An SU(N) antiferromagnet on a graph of five sites and seven bonds

Each site has one of N colours A, B, …, and Pᵢⱼ swaps two sites. Enclose the lowest eigenvalue E₀ of
  (a) H = 3P₁₂ + 2P₁₃ + 3P₁₄ + 3P₂₅ + 3P₃₄ + 3P₃₅ + 2P₄₅, with N = 3
  (b) H = P₁₂ + P₁₃ + 2P₁₄ + P₂₅ + 2P₃₄ + P₃₅ + 2P₄₅, with N = 3
  (c) H = P₁₂ + 4P₁₃ + 4P₁₄ + P₂₅ + 4P₃₄ + 4P₃₅ + 4P₄₅, with N = 4
  (d) H = P₁₂ + 4P₁₃ + P₁₄ + P₂₅ + 4P₃₄ + 4P₃₅ + P₄₅, with N = 3

Bounds are rounded outwards (lower ones down, upper ones up). Percentages come from the rounded numbers as printed.

(a) Each swap is ±1, so E₀ ≥ −19. A group of sites is classified by Young diagrams of at most N rows, written by their row lengths. The sum of the swaps of a new site with the group equals the content of the new box, its column minus its row (Jucys and Murphy). Too few colours forbid the lowest contents. The swaps of two new sites with a group add up to their two contents minus their own swap, which must be 1 if their boxes share a row and −1 if they share a column. Split H into the left sides of
  P₁₂ + P₁₃ + P₂₅ + P₃₅ ≥ −2: adding 1 and 5 to {2, 3} gives at least 1 − 2 − 1 from (1, 1), −1 + 0 − 1 from (2)
  P₁₂ + P₁₄ + P₂₅ + P₄₅ ≥ −2: adding 1 and 5 to {2, 4} gives at least 1 − 2 − 1 from (1, 1), −1 + 0 − 1 from (2)
  P₁₂ + P₁₃ + P₁₄ + P₂₅ + P₃₅ + P₄₅ ≥ −3: adding 1 and 5 to {2, 3, 4} gives at least 1 + 2 − 1 from (1, 1, 1), 0 − 2 − 1 from (2, 1), −1 + 0 − 1 from (3)
  P₁₄ + 3P₃₄ + P₃₅ ≥ −5
The shared terms add up: 1 + 1 + 1 = 3 for P₁₄, P₃₅, P₁₂, P₂₅; 1 + 1 = 2 for P₁₃, P₄₅. So E₀ ≥ −12.

For an upper bound, take the antisymmetric states of colours AB on sites 1 and 2; ABC on sites 3, 4 and 5. A swap is −1 within a group, and between groups its mean is the chance that the two colours agree. So ⟨H⟩ = 3·(−1) + 2·(1/3) + 3·(1/3) + 3·(1/3) + 3·(−1) + 3·(−1) + 2·(−1) = −25/3 ≤ −8.3333.

Hence −12 ≤ E₀ ≤ −8.3333, a gap of 25% of the trial energy's depth below the spectrum's mean (at 19/3). Numerically (uncertified) E₀ ≈ −11.0828, so the upper bound has 75% of the slack.

(b) Each swap is ±1, so E₀ ≥ −10. Split H into the left sides of
  P₁₂ + P₁₃ + P₁₄ + P₂₅ + P₃₅ + P₄₅ ≥ −3: adding 1 and 5 to {2, 3, 4} gives at least 1 + 2 − 1 from (1, 1, 1), 0 − 2 − 1 from (2, 1), −1 + 0 − 1 from (3)
  P₁₄ + P₃₄ + P₄₅ ≥ −2: site 4's box has content at least 1 − N = −2
  P₃₄ ≥ −1
Here 1 + 1 = 2 for P₃₄, P₁₄, P₄₅. So E₀ ≥ −6.

For an upper bound, take the antisymmetric states of colours AB on sites 1 and 2; ABC on sites 3, 4 and 5. So ⟨H⟩ = −1 + 1/3 + 2·(1/3) + 1/3 + 2·(−1) − 1 + 2·(−1) = −14/3 ≤ −4.6666.

Hence −6 ≤ E₀ ≤ −4.6666, a gap of 17% of the trial energy's depth below the spectrum's mean (at 10/3). Numerically E₀ ≈ −6.0000, so the upper bound has all of the slack.

(c) Each swap is ±1, so E₀ ≥ −22. Split H into the left sides of
  3(P₁₃ + P₁₄ + P₃₅ + P₄₅) ≥ −12: adding 1 and 5 to {3, 4} gives at least −2 − 3 + 1 from (1, 1), −1 + 0 − 1 from (2)
  P₁₂ + P₁₃ + P₁₄ + P₂₅ + P₃₅ + P₄₅ ≥ −4: adding 1 and 5 to {2, 3, 4} gives at least 1 − 3 − 1 from (1, 1, 1), −2 − 3 + 1 from (2, 1), −1 + 0 − 1 from (3)
  4P₃₄ ≥ −4
Here 3 + 1 = 4 for P₁₃, P₁₄, P₃₅, P₄₅. So E₀ ≥ −20.

For an upper bound, take the antisymmetric states of colours ABCD on sites 1, 3, 4 and 5; A on site 2. So ⟨H⟩ = 1/4 + 4·(−1) + 4·(−1) + 1/4 + 4·(−1) + 4·(−1) + 4·(−1) = −39/2 = −19.5.

Hence −20 ≤ E₀ ≤ −19.5, a gap of 2.0% of the trial energy's depth below the spectrum's mean (at 11/2). Numerically E₀ ≈ −19.5887, so the lower bound has 82% of the slack.

(d) Each swap is ±1, so E₀ ≥ −16. Split H into the left sides of
  P₁₂ + P₁₃ + P₁₄ + P₂₅ + P₃₅ + P₄₅ ≥ −3: adding 1 and 5 to {2, 3, 4} gives at least 1 + 2 − 1 from (1, 1, 1), 0 − 2 − 1 from (2, 1), −1 + 0 − 1 from (3)
  3(P₁₃ + P₃₄ + P₃₅) ≥ −6: site 3's box has content at least −2
  P₃₄ ≥ −1
Here 1 + 3 = 4 for P₃₄, P₁₃, P₃₅. So E₀ ≥ −10.

For an upper bound, take the antisymmetric states of colours AB on sites 1 and 2; ABC on sites 3, 4 and 5. So ⟨H⟩ = −1 + 4·(1/3) + 1/3 + 1/3 + 4·(−1) + 4·(−1) − 1 = −8.

Hence −10 ≤ E₀ ≤ −8, a gap of 15% of the trial energy's depth below the spectrum's mean (at 16/3). Numerically E₀ ≈ −10.0000, so the upper bound has all of the slack.